Is there a complete gap above band 2 of a tetragonal lattice with space group P4₂/nnm?

An atom in the infinite continuum has H = −∇² + V with

V = 1.5 (sin x sin z − sin y sin z) + 2.5 cos x cos y cos z.

The coordinates are the phases bᵢ·r of the cell's reciprocal basis, so ∇² = ∂x² + ∂y² + 0.75∂z², with energies in units of ħ²b₁²/2m. Reciprocal vectors G = (h, j, l) have integer entries, and |G|² = h² + j² + 0.75l². Bound Δ = min E₃(k) − max E₂(k), over the whole Brillouin zone of the primitive cell.

Bounds are rounded outwards (lower ones down, upper ones up), and squared distances are rounded up. Percentages and bounds on Δ come from the printed numbers, unless marked “before rounding” or “by slope”.

Term by term V ≥ −(1.5×2 + 2.5×1) = −5.5, and subdividing the cell proves V ≥ v = −3.01. Treated as separate oscillators (uncertified), the wells give Δ ≈ 0.66.

well at (in units of π) | per primitive cell | V | curvatures κ | quanta √(2κ) | lowest level
(3/2, 1/2, 1/2) | 2 | −3.00 | 1.50, 1.50, 2.25 | 1.73, 1.73, 2.12 | −0.21
(0, 0, 1) | 4 | −2.50 | 0.324, 2.50, 4.05 | 0.805, 2.24, 2.85 | 0.45

Symmetry and time reversal leave 1/16 of the zone, a polyhedron with corners Γ = (0, 0, 0), Z = (0, 0, 1/2), X = (1/2, 0, 0), R = (1/2, 0, 1/2), M = (1/2, 1/2, 0) and A = (1/2, 1/2, 1/2), where |k|² ≤ 11/16. Plane waves up to a cutoff give upper bounds. On the rest H(k) ≥ d(G) = (|G| − |k|max)² − 3.01. If every d exceeds 0.2, subtracting Σ V|G⟩⟨G|V/(d − 0.2) over them (Schur) gives a lower matrix, whose levels below 0.2 are lower bounds at every k. Where a coarse search puts the edges, the two matrices give:

G² up to | waves | least d | E₂ at A | E₃ at M
3 | 29 | (√4 − 0.829)² − 3.01 ≈ −1.6 | ≤ −0.282, no lower bound | ≤ 0.123, no lower bound
5.75 | 81 | (√6.75 − 0.829)² − 3.01 ≈ 0.1 | ≤ −0.533, no lower bound | ≤ −0.071, no lower bound
9.75 | 147 | (√10 − 0.829)² − 3.01 ≈ 2.4 | [−0.596, −0.564] | [−0.117, −0.094]
14.75 | 277 | (√15.75 − 0.829)² − 3.01 ≈ 6.8 | [−0.57720, −0.57637] | [−0.1011, −0.1000]
20 | 455 | (√20.75 − 0.829)² − 3.01 ≈ 10.9 | [−0.576862, −0.576783] | [−0.100494, −0.100450]

With 455 waves, the symmetry points and corners show that Δ ≤ −0.1 + 0.577 = 0.477:

k | levels for V = 0 | lower bands, roughly | E₂ | E₃
Γ | 0, 3/4 (×2) | −0.82 | [−0.578, −0.577] | [0.038, 0.039]
Z | 3/16 (×2), 19/16 (×8) | −0.72 | [−0.723, −0.722] | [0.092, 0.093]
X | 1/4 (×2), 1 (×4) | −0.70 | [−0.699, −0.698] | [0.079, 0.081]
R | 7/16 (×4) | −0.69 | [−0.690, −0.689] | [−0.039, −0.038]
M | 1/2 (×4) | −0.66 | [−0.663, −0.662] | [−0.101, −0.100]
A | 11/16 (×8) | −0.72 | [−0.577, −0.576] | [−0.077, −0.076]

In between, use that H(k) − |k|² is affine in k. Cut the domain into eight cells and freeze the two lowest states of each centre. Their top Ritz value is at least E₂ and convex in k, so the corners prove E₂ ≤ −0.419:

corners (worst 6 cells) | top Ritz value there
(1/4, 1/4, 1/4), Z, R, A | −0.599, −0.576, −0.600, −0.419
(1/4, 1/4, 1/4), X, R, A | −0.583, −0.567, −0.614, −0.429
(1/4, 1/4, 1/4), X, M, A | −0.581, −0.552, −0.570, −0.437
Γ, Z, R, (1/4, 1/4, 1/4) | −0.441, −0.639, −0.542, −0.589
Γ, X, (1/4, 1/4, 0), (1/4, 1/4, 1/4) | −0.469, −0.578, −0.597, −0.587
Γ, X, (1/4, 0, 1/4), (1/4, 1/4, 1/4) | −0.470, −0.577, −0.617, −0.588

For E₃, cut the domain afresh, and in each cell add to the lower matrix a large multiple of the projector on the centre's two lowest states. That has rank two, so the least eigenvalue μ is still at most E₃. For any point c, μ − |k − c|² is concave in k, so its least value at the corners bounds the whole cell. With rounded entries this gives E₃ ≥ −0.220:

corners (worst 6 cells) | μ there | c | squared distance to c | least difference
Γ, Z, R, (1/4, 1/4, 1/4) | −0.062, 0.059, −0.150, −0.025 | (0.3, 0, 0.3) | 0.158, 0.120, 0.070, 0.067 | −0.220
(1/4, 1/4, 1/4), X, R, A | −0.055, 0.001, −0.074, −0.174 | (0.5, 0.35, 0.35) | 0.080, 0.215, 0.140, 0.040 | −0.214
Γ, X, R, (1/4, 1/4, 1/4) | −0.047, 0.033, −0.138, −0.048 | (0.3, 0, 0.3) | 0.158, 0.108, 0.070, 0.067 | −0.208
(1/4, 1/4, 1/4), X, M, A | −0.037, −0.002, −0.150, −0.134 | (0.5, 0.4, 0.23) | 0.086, 0.200, 0.050, 0.065 | −0.202
(1/4, 1/4, 1/4), (1/4, 1/4, 1/2), R, A | −0.026, −0.017, −0.071, −0.162 | (0.5, 0.34, 0.5) | 0.118, 0.071, 0.116, 0.026 | −0.188
(1/4, 1/4, 0), X, M, (1/4, 1/4, 1/4) | −0.036, 0.031, −0.181, −0.041 | (0.49, 0.46, 0.01) | 0.102, 0.212, 0.002, 0.145 | −0.186

Conversely, E₂ ≥ −0.576862 at A and E₃ ≤ −0.10045 at M, so Δ ≤ 0.476412. The slack is the distance to that, as a share of its size. Now bisect the worst cell repeatedly, each half keeping its parent's bound if that is better. Here the corner values and distances aren't rounded. For comparison, the last column uses only that √(E + 3.01) has slope at most 1 in k, with at least as many cells.

cells | max E₂ ≤ | min E₃ ≥ | Δ ≥ | slack | time | Δ ≥, by slope
3 + 3 | −0.350 | −0.331 | 0.019 | 96% | 0.4 s | −2.422
8 + 8 | −0.419 | −0.220 | 0.199 | 58% | 1.3 s | −1.744
40 + 40 | −0.556 | −0.119 | 0.437 | 8.3% | 7.5 s | −0.833
200 + 200 | −0.57678 | −0.10050 | 0.47628 | 0.028% | 40 s | −0.197

So 0.47628 ≤ Δ ≤ 0.476412, and the gap is complete. Before rounding, the cutoff's uncertainty in the two levels behind the upper bound makes up nearly all of this interval. Discarding the cells whose bounds rule them out puts the minimum within 0.028 of M, up to symmetry. The oscillator estimate is about 1.4 times the gap.

The same proof at other depths gives:

V scaled by | max E₂ | min E₃ | Δ
0.25 | [0.557, 0.560] | [0.457, 0.460] | [−0.103, −0.097]
0.5 | [0.226, 0.228] | [0.340, 0.341] | [0.112, 0.115]
0.75 | [−0.157, −0.154] | [0.148, 0.151] | [0.302, 0.308]
1 | [−0.576862, −0.57678] | [−0.10050, −0.10045] | [0.47628, 0.476412]

The gap opens between 0.25 and 0.5 times this depth.